A one-dimensional cluster A₂B₂ with contact forces

The real line holds two bosons A of mass 2 and two bosons B of mass 9. H = Σpᵢ²/2mᵢ + Σgᵢⱼδ(xᵢ − xⱼ) over six pairs (ħ = 1), where g(AA) = −4, g(AB) = −2 and g(BB) = −1. Is A₂B₂ stable, and where is the bottom E of its spectrum?

Decimal bounds, including those on the margin of stability, are rounded outwards (lower ones down, upper ones up). Percentages come from the printed bounds.

A pair of reduced mass μ has the cusp exp(−κ|x|), with κ = −μg: κ(AA) = 4 × 1 = 4, κ(AB) = 2 × 18/11 = 36/11 and κ(BB) = 1 × 9/2 = 9/2. So A₂ is bound at −½ × 4 × 4 = −8, AB is bound at −½ × 36/11 × 2 = −36/11 and B₂ is bound at −½ × 9/2 × 1 = −9/4.

Hall–Post: the internal kinetic energy is the sum of the pairs' relative ones with weights (mᵢ + mⱼ)/22, and each weight divides that pair's energy. That gives E ≥ −8/(2/11) − 4 × (36/11)/(1/2) − (9/4)/(9/11) = −3209/44 ≥ −72.9319.

Barta: E is at least the least Hψ/ψ of any positive ψ. The product ψ of the six cusps cancels every δ, and decays in each gap at the rate a = Σκ of the pairs spanning it. With vᵢ = −∂ᵢ ln ψ/mᵢ, the four orderings up to reflection have
ordering | a | v | Hψ/ψ = −Σ½mv² | probability, rounded to sum to 1
AABB | 116/11, 144/11, 243/22 | −58/11, −14/11, 5/22, 27/22 | −3364/121 − 196/121 − 225/968 − 6561/968 = −1603/44 | 0.3648
ABAB | 116/11, 331/22, 243/22 | −58/11, −1/2, 2, 27/22 | −3364/121 − 9/8 − 4 − 6561/968 = −1747/44 | 0.3174
ABBA | 116/11, 331/22, 116/11 | −58/11, −1/2, 1/2, 58/11 | −3364/121 − 9/8 − 9/8 − 3364/121 = −28001/484 | 0.1663
BAAB | 243/22, 331/22, 243/22 | −27/22, −2, 2, 27/22 | −6561/968 − 4 − 4 − 6561/968 = −10433/484 | 0.1515
The least value, in ABBA, proves E ≥ −28001/484 ≥ −57.8534. The probabilities go as 1/Πa, halved for ABBA and BAAB with no separate mirror image, and averaging with their unrounded values gives E ≤ −38.7775.

The v need not be a gradient. Squaring ∂ᵢ + mᵢvᵢ proves E ≥ −max Σ½mv² whenever the separation speeds of two neighbours, before and after their exchange, add up to at least −2g: 8 for AA, 4 for AB and 2 for BB. The optimum rounds to this, with v reversed and negated in mirror images.
ordering | v | Σ½mv²
AABB | −5.49, −1.49, 0.28, 1.28 | 40.0858
ABAB | −4.91, −0.8, 1.43, 1.58 | 40.2668
ABBA | −4.35, −0.5, 0.5, 4.35 | 40.095
BAAB | −1.89, −2, 2, 1.89 | 40.1489
In AABB, for instance, AA has 2 × 4 = 8, AB has 1.77 + 2.23 = 4 with ABAB and BB has 2 × 1 = 2. Hence E ≥ −40.2668.

For an upper bound, let the rate in a gap depend freely on the two groups that it separates: a = 10 for A–AB₂, 12.8 for B–A₂B, 13.4 for A₂–B₂ and 16.1 for AB–AB.
ordering | probability | v | Σ½mv² | contacts Σga
AABB | 0.3717 | −5, −1.7, 1/15, 64/45 | 37.01 | −40 − 26.8 − 12.8 = −79.6
ABAB | 0.3094 | −5, −61/90, 1.65, 64/45 | 38.89 | −20 − 32.2 − 25.6 = −77.8
ABBA | 0.1980 | −5, −61/90, 61/90, 5 | 54.13 | −20 − 16.1 − 20 = −56.1
BAAB | 0.1209 | −64/45, −1.65, 1.65, 64/45 | 23.65 | −25.6 − 64.4 − 25.6 = −115.6
The unrounded entries give E ≤ −39.3714, and sums of 3, 8 and 24 such functions, with identical particles told apart and then symmetrized, give −39.4646, −39.6309 and −39.6674 (1.0 s).

Against E ≤ −39.6674, relative gaps are 84% for Hall–Post, 46% for Barta and 1.2% for the unrounded v, whose bound is −40.1480 (8 ms). Uncertified, the optimum's multipliers (and the trial state) give probability 0.367 (0.366) to AABB, 0.301 (0.308) to ABAB and 0.245 (0.217) to ABBA, the trial state's three likeliest orderings, while ⟨δ⟩ is 5.86 (5.74) for AA, 6.18 (6.07) for AB and 7.45 (7.81) for BB.

The same bound on the fragments gives thresholds of at least −19.4785 for B + A₂B, at least −12.2501 for A + AB₂, −41/4 for A₂ + B₂ and −72/11 for AB + AB. So A₂B₂ is stable, by at least 20.1889, or about 51% of |E|.